Casimir bounds for V₃Cr as a centred triangle

Site 1 is Cr³⁺ (s = 3/2); sites 2, 3, 4 are V⁴⁺ (s = 1/2). H = Σ J Sᵢ·Sⱼ over 6 bonds (model values, cm⁻¹):
J = 60 on 2–3, 2–4, 3–4
J = 20 on 1–2, 1–3, 1–4
Bound E₀, the lowest of its 32 energies, by splitting H into solvable pieces.

Bounds are rounded outwards (lower ones down, upper ones up). Gaps come from the printed bounds.

If H is a sum of pieces, E₀ is at least the sum of their lowest eigenvalues. S(A) sums the spins on the sites A, so S(A)² = Σ s(s+1) + 2Σ Sᵢ·Sⱼ. Two such spins of sizes a and b, coupled to c (written a ⊗ b → c), have S(A)·S(B) = [c(c+1) − a(a+1) − b(b+1)]/2. Images are under the 6 symmetries generated by (3 4) and (2 3).

Minimizing each bond, E₀ ≥ −3×20×(1/2)×(3/2 + 1) − 3×60×(1/2)×(1/2 + 1) = −210. That would need S₂·S(1,3,4) = −1.25 − 2×0.75 = −2.75, below its minimum −1.75.

A star is a site with some of its neighbours. A linear program shares the couplings among stars:
  20 S₂·S(1,3,4) ≥ −20×(1/2)×(5/2 + 1) = −35; likewise S₃·S(1,2,4) and S₄·S(1,2,3)
  10 S₂·S(3,4) ≥ −10×(1/2)×(1 + 1) = −10; likewise S₃·S(2,4) and S₄·S(2,3)
Pairs in several pieces get their full J: 2×20 + 2×10 = 60 on 2–3 (and pairs equivalent by symmetry). So E₀ ≥ −3×35 − 3×10 = −135. No weights do better: ⟨Sᵢ·Sⱼ⟩ = −0.75 on 1–2, 1–3, 1–4; −0.5 on 2–3, 2–4, 3–4 obeys all such inequalities at this energy. But it makes S(2,3,4)² = 2.25 + 2×(−3×0.5) = −0.75, below its minimum 0.75.

Adding triangles and tetrahedra:
  10 S(1,2,3,4)² ≥ 0
  20 S(2,3,4)² ≥ 20×(1/2)×(3/2) = 15
Pairs in several pieces get their full J: 40 + 20 = 60 on 2–3. Subtract the squares' s(s+1) terms, 10×3.75 + 90×0.75 = 105. So E₀ ≥ 15 − 105 = −90. Bicliques such as S(1,2)·S(3,4) gain nothing.

S(A)², S(B)² and S(A)·S(B) commute, so mixed pieces are solvable too, bonded or not:
  20 S₁·S(2,3,4) + 30 S(2,3,4)² is least at 3/2 ⊗ 1/2 → 1: 20×(−1.25) + 30×0.75 = −2.5
Subtract the squares' s(s+1) terms, 90×0.75 = 67.5. So E₀ ≥ −2.5 − 67.5 = −70.

Any state's mean energy bounds E₀ from above. A collinear state with 2, 3 down frustrates 1–4, 2–3 and gives −4×15 + 2×15 = −30. In a coupled state Sᵢ acts as gᵢS(A) (projection theorem), with g = 1 at first. Joining A to B adds the energy K times the product S(A)·S(B), where K = Σ J gᵢgⱼ over the bonds between them:
  S₂ with S₃, 1/2 ⊗ 1/2 → 0: product (0 − 0.75 − 0.75)/2 = −0.75, K = 60, energy −45.
  S₁ with S₄, 3/2 ⊗ 1/2 → 1: product (2 − 3.75 − 0.75)/2 = −1.25, K = 20, energy −25.
So E₀ ≤ −45 − 25 = −70, with S = 1 carried by S(1,4).

method | certified E₀ | relative gap to −70.000
6 bonds | ≥ −210.000 | 200%
+ 16 stars | ≥ −135.000 | 93%
+ 5 triangles and tetrahedra | ≥ −90.000 | 29%
+ 3 bicliques | ≥ −90.000 | 29%
1 piece as above | ≥ −70.000 | 0
SDP, ⟨O†O⟩ ≥ 0 for O linear in the spins (2 moments, <0.1 s) | ≥ −80.001 | 14%
SDP, O quadratic (4 moments, <0.1 s) | ≥ −70.0001 | <0.001%
collinear | ≤ −30.000 | 57%
coupled | ≤ −70.000 | 0

The bounds meet: E₀ = −70 cm⁻¹ exactly, and the coupled state minimizes every piece of the last split at once.